Ground-state bootstrap of an anharmonic well in a magnetic field

A spinless particle of unit mass and charge moves in ℝ², with ħ = 1, in a uniform field B = 0.5 across the plane. H = ½(p − A)² + V, with A = ½B(−y, x) and
  V = 0.5x² + 0.5x⁴ − 2y² + y⁴ + 0.25x²y².
Bound the ground energy E₀ on both sides.

Bounds, including those on V and trial energies, are rounded outwards (lower ones down, upper ones up). Widths, growth factors and percentages come from the printed numbers, and keep two significant digits.

Expanded,
  H = 0.5p_x² + 0.5p_y² − 0.25xp_y + 0.25yp_x + 0.5x⁴ + 0.25x²y² + y⁴ + 0.53125x² − 1.96875y².
Means are averaged over the symmetries (x, y) → (−x, −y); y → −y with complex conjugation. The equations of motion are
  i[H, x] = p_x + 0.25y
  i[H, y] = p_y − 0.25x
  i[H, p_x] = 0.25p_y − 2x³ − 0.5xy² − 1.0625x
  i[H, p_y] = −0.25p_x − 0.5x²y − 4y³ + 3.9375y
and stationarity gives
  O = xy: ⟨xp_y⟩ + ⟨yp_x⟩ − 0.25⟨x²⟩ + 0.25⟨y²⟩ = 0
  O = xp_x: (16⟨p_x²⟩ + 4⟨xp_y⟩ + 4⟨yp_x⟩ − 32⟨x⁴⟩ − 8⟨x²y²⟩ − 17⟨x²⟩)/16 = 0
  O = yp_y: (16⟨p_y²⟩ − 4⟨xp_y⟩ − 4⟨yp_x⟩ − 8⟨x²y²⟩ − 64⟨y⁴⟩ + 63⟨y²⟩)/16 = 0
No operator lowers the ground energy, so ⟨O†[H, O]⟩ ≥ 0:
  O = x − iy: −⟨xp_y⟩ + ⟨yp_x⟩ + 0.25⟨x²⟩ + 0.25⟨y²⟩ + 1 ≥ 0
  O = p_x + ip_y: (−4⟨p_x²⟩ − 4⟨p_y²⟩ + 32⟨x³p_y⟩ − 8⟨x²yp_x⟩ + 8⟨xy²p_y⟩ − 64⟨y³p_x⟩ + 17⟨xp_y⟩ + 63⟨yp_x⟩ + 52⟨x²⟩ + 100⟨y²⟩ − 23)/16 ≥ 0
  O = p_x − ip_y: (4⟨p_x²⟩ + 4⟨p_y²⟩ − 32⟨x³p_y⟩ + 8⟨x²yp_x⟩ − 8⟨xy²p_y⟩ + 64⟨y³p_x⟩ − 17⟨xp_y⟩ − 63⟨yp_x⟩ + 52⟨x²⟩ + 100⟨y²⟩ − 23)/16 ≥ 0
  O = p_x − ix: (−32⟨p_x²⟩ + 8⟨xp_y⟩ − 8⟨yp_x⟩ − 64⟨x⁴⟩ − 16⟨x²y²⟩ + 62⟨x²⟩ + 8⟨y²⟩ + 33)/32 ≥ 0
  O = p_y − iy: (−32⟨p_y²⟩ + 8⟨xp_y⟩ − 8⟨yp_x⟩ − 16⟨x²y²⟩ − 128⟨y⁴⟩ + 8⟨x²⟩ + 318⟨y²⟩ − 47)/32 ≥ 0
Products of x and p are Weyl-ordered.

The lowest Landau level and V ≥ −1.001, which a sum of squares proves, give E₀ ≥ −0.751. With mixed moments, H equals −0.2 + Σ v†Gv, where the positive pivots of G's Gaussian elimination show that it is a sum of squares:
  v = (y², x², 1), G = [1, 0.125, −1.058375; 0.125, 0.5, −0.294375; −1.058375, −0.294375, 1.203], pivots ≈ 1.0, 0.48, 0.029
    v†Gv = 0.5x⁴ + 0.25x²y² + y⁴ − 0.58875x² − 2.11675y² + 1.203
  v = (p_y, ip_x, iy, x), G = [0.5, −0.124, −0.262, −0.125; −0.124, 0.5, 0.125, 0.741; −0.262, 0.125, 0.148, 0.156; −0.125, 0.741, 0.156, 1.12], pivots ≈ 0.50, 0.47, 0.0030, 0.014
    v†Gv = 0.5p_x² + 0.5p_y² − 0.25xp_y + 0.25yp_x + 1.12x² + 0.148y² − 1.003
So E₀ ≥ −0.2.

By themselves, squares O†O with O above weight 2 add nothing, since their leading terms can't cancel. They count in the rows that impose both ⟨O†O⟩ ≥ 0 and ⟨O†[H, O]⟩ ≥ 0. The weights are 1 for x and y and 2 for each momentum. The table has the least and greatest ⟨H⟩ that the constraints allow, for all O up to a weight, from exactly checked semidefinite duals. The width between them is relative to E₀ − min V ≈ 1.63.

constraints | free moments | lower | upper | width | seconds
squares only | 9 | −0.17 | none | — | 0.02
both, weight 2 | 7 | −0.17 | 1.00 | 0.72 | 0.04
both, weight 3 | 15 | 0.598 | 0.85 | 0.15 | 0.07
both, weight 4 | 24 | 0.63080 | 0.684 | 0.033 | 0.2
both, weight 5 | 39 | 0.6311302 | 0.631221 | 5.6×10⁻⁵ | 0.8
both, weight 6 | 55 | 0.63113441 | 0.63113507 | 4.0×10⁻⁷ | 3

A trial state with 46 oscillator states a mode gives E₀ ≤ 0.63113452. With constraints left out at weight 5, each bound's distance from the opposite end of the best interval, [0.63113441, 0.63113452], grows by the factor in brackets:

restriction | lower | upper
momenta appear in no product | 0.589 (×9800) | 0.89 (×3000)
no product of two momenta | 0.63058 (×130) | 0.693 (×710)
no O above weight 2 mixes variables | 0.6292 (×450) | 0.657 (×300)
⟨O†[H, O]⟩ ≥ 0 only to weight 4, stationarity kept | 0.63080 (×77) | 0.684 (×610)
⟨O†O⟩ only to weight 4 | 0.631093 (×9.6) | 0.6371 (×69)

With ⟨H⟩ at most the trial state's energy, the constraints bound other means, beside uncertified values.

mean of | certified at weight 5 | an optimum with squares only
L = xp_y − yp_x | [0.02611, 0.02613] | 0.088
x² + y² | [0.84632, 0.84635] | 1.34
x² − y² | [−0.26688, −0.26685] | −0.69
(x² + y²)² | [1.23418, 1.23423] | 1.81

The trial states (x + iy)ᵐ exp(−(x² + y²)/4v) have energies
  m = 0: 0.25/v − 1.4375v + 4.75v² ≤ 0.793 at v = 0.36
  m = 1: 0.5/v − 0.25 − 2.875v + 14.25v² ≤ 1.837 at v = 0.3
At B = 0, weight 5 and a trial state put the ground energy in [0.607811, 0.607816], so the diamagnetic shift is in [0.02331841, 0.02332352]. Keeping the zero-field state adds B²⟨x² + y²⟩/8 ≈ 0.02666, which is 14% above the shift's upper bound. In other fields, at weight 5:

B | E₀ | ⟨xp_y − yp_x⟩
0.25 | [0.61366, 0.61384] | [0.0128, 0.0130]
0.75 | [0.659898, 0.659973] | [0.0401, 0.0402]
1 | [0.699484, 0.699549] | [0.0552, 0.0554]